22 strictly correlated dipoles in a Gaussian dot

In the continuous plane, 22 dipoles have a density ρ ∝ exp(−r²). Pairs at distance d repel with w = 1/d³. V is the least mean repulsion of any plan, a joint distribution of the 22 positions with density ρ.

Bounds on V are rounded outwards (lower ones down, upper ones up), and percentages come from the printed numbers unless stated otherwise.

A first bound uses only ∫r²ρ = 22·1 = 22. As Σ_{i<j} d² = 22Σ|r_i|² − |Σr_i|², the mean d² of the 231 pairs is at most (2/21)·22 ≈ 2.095, and since w is falling and convex in d², V is at least 231 times w at that d²: V ≥ 76.

Upper bounds. The mean number N(r) within r is 1, 2, … at r = 0.216, 0.309, 0.383, 0.448, 0.508, 0.564, 0.619, 0.672, 0.725, 0.779, 0.833, 0.888, 0.945, 1.01, 1.07, 1.14, 1.22, 1.31, 1.41, 1.55, 1.76. Cut ρ into 2200 thin annuli of equal weight, deal them into 100 equally likely configurations, optimize each one's angles and rotate it at random. Placing dipoles at N(r) = t, 1 + t, 2 + t, … for 0 < t < 1 gives V ≤ 468.5, the zigzag t, 2 − t, 2 + t, 4 − t, 4 + t, … gives 464.8, and annealing the deal gives 458.6 (10 s).

Lower bounds. Suppose w ≥ g = u(r) + u(r′) + Σ_{l≤L} K_l(r, r′) cos lθ at all radii and mutual angles θ, where each kernel K_l is positive semidefinite. Summed over all pairs and self-pairs, its term is a sum of squared multipole moments, which average at least those of ρ (zero for l > 0). So V ≥ 21∫ρu + ½∬ρρK₀ − ½Σ∫ρK_l(r, r). A semidefinite program finds g in 22 radial splines, and interval arithmetic checks it everywhere, lowering it slightly where needed. Gaps to the best plan are relative to its repulsion:
L | unknowns | V ≥ | gap | time | g at r = r′ = 0.83
0 | 253 | 122.1 | 73% | 5 s | 0.219
1 | 506 | 241.2 | 47% | 12 s | 0.612 + 0.760 cos θ
2 | 759 | 328.0 | 28% | 12 s | 1.184 + 1.813 cos θ + 0.848 cos 2θ
3 | 1012 | 386.8 | 16% | 12 s | 1.882 + 3.084 cos θ + 1.885 cos 2θ + 0.814 cos 3θ
4 | 1265 | 421.5 | 8.1% | 14 s | 2.645 + 4.431 cos θ + 3.040 cos 2θ + 1.710 cos 3θ + 0.674 cos 4θ
6 | 1771 | 450.4 | 1.8% | 14 s | 3.964 + 6.754 cos θ + 5.002 cos 2θ + 3.326 cos 3θ + 1.945 cos 4θ + 0.941 cos 5θ + 0.329 cos 6θ
8 | 2277 | 454.9 | 0.81% | 44 s | 4.568 + 7.800 cos θ + 5.923 cos 2θ + 4.098 cos 3θ + 2.587 cos 4θ + 1.457 cos 5θ + 0.705 cos 6θ + 0.272 cos 7θ + 0.062 cos 8θ
12 | 3289 | 455.1 | 0.76% | 75 s | 4.567 + 7.792 cos θ + 5.916 cos 2θ + 4.103 cos 3θ + 2.592 cos 4θ + 1.464 cos 5θ + 0.715 cos 6θ + 0.280 cos 7θ + 0.075 cos 8θ + 0.012 cos 9θ + 0.006 cos 10θ + 0.009 cos 11θ + 0.006 cos 12θ

So 455.1 ≤ V ≤ 458.6. What follows is uncertified. In the best plan, multipole fluctuations account for 3% of the unrounded gap (l = 0), 7% (l = 1), 4% (l = 2), 3% (l = 3), 3% (l = 4), 3% (l = 5), 2% (l = 6) and 2% (l = 7). The rest is any other l, w − g on the plan's pairs, and discretization.

The bound's derivative approximates the Kantorovich potential v = δV/δρ; a trap −v would balance the repulsion. The last three columns are averages over the best plan, for a dipole at r and for the count within r:
r | N(r) | ρ | v − v(2.2) | outward force | distance to nearest neighbour | count's variance
0.096 | 0.20 | 6.9 | 130 | 28 | 0.40 | 0.2
0.17 | 0.63 | 6.8 | 127 | 55 | 0.40 | 0.2
0.38 | 2.96 | 6.1 | 106 | 117 | 0.40 | 0.1
0.52 | 5.21 | 5.3 | 88.3 | 140 | 0.41 | 0.5
0.65 | 7.58 | 4.6 | 70.7 | 136 | 0.44 | 0.5
0.77 | 9.84 | 3.9 | 55.5 | 122 | 0.46 | 0.7
0.9 | 12.21 | 3.1 | 41.2 | 101 | 0.52 | 0.7
1 | 13.91 | 2.6 | 32.1 | 83 | 0.54 | 0.7
1.2 | 16.79 | 1.7 | 18.7 | 52 | 0.61 | 0.4
1.4 | 18.90 | 0.99 | 10.5 | 31 | 0.71 | 0.6
1.9 | 21.40 | 0.19 | 1.86 | 8.6 | 1.0 | 0.2
2.2 | 21.83 | 0.055 | 0 | 4.4 | 1.3 | 0.1

How closely the rounded series for g follow w at r = r′ = 0.83:
θ | w | L = 1 | L = 2 | L = 4 | L = 12
15° | 98.307 | 1.346 | 3.670 | 11.104 | 21.655
30° | 12.609 | 1.270 | 3.178 | 7.665 | 10.731
45° | 3.901 | 1.149 | 2.466 | 3.895 | 3.817
60° | 1.749 | 0.992 | 1.667 | 1.294 | 1.651
75° | 0.969 | 0.809 | 0.919 | 0.287 | 0.967
90° | 0.618 | 0.612 | 0.336 | 0.279 | 0.603
105° | 0.438 | 0.415 | −0.020 | 0.412 | 0.436
120° | 0.337 | 0.232 | −0.147 | 0.283 | 0.336
150° | 0.243 | −0.046 | 0.038 | −0.009 | 0.240
180° | 0.219 | −0.148 | 0.219 | 0.218 | 0.217

Each program's dual is a relaxed pair distribution. In any plan 22 + 2⟨Σ_{i<j} cos lθ⟩ is a mean square, but these distributions need to keep it nonnegative only for l ≤ L:
l | L = 1 | L = 2 | L = 4 | L = 12 | plan
1 | 0.2 | 0.7 | 0.2 | 0.5 | 0.4
2 | −431 | 1.0 | 0.4 | 0.4 | 1.4
3 | 82 | −412 | 4 | 0.8 | 1.7
4 | 458 | 102 | 2.3 | 8 | 7
5 | −76 | 54 | −337 | 2.6 | 2.8
6 | −384 | 407 | 135 | 4 | 7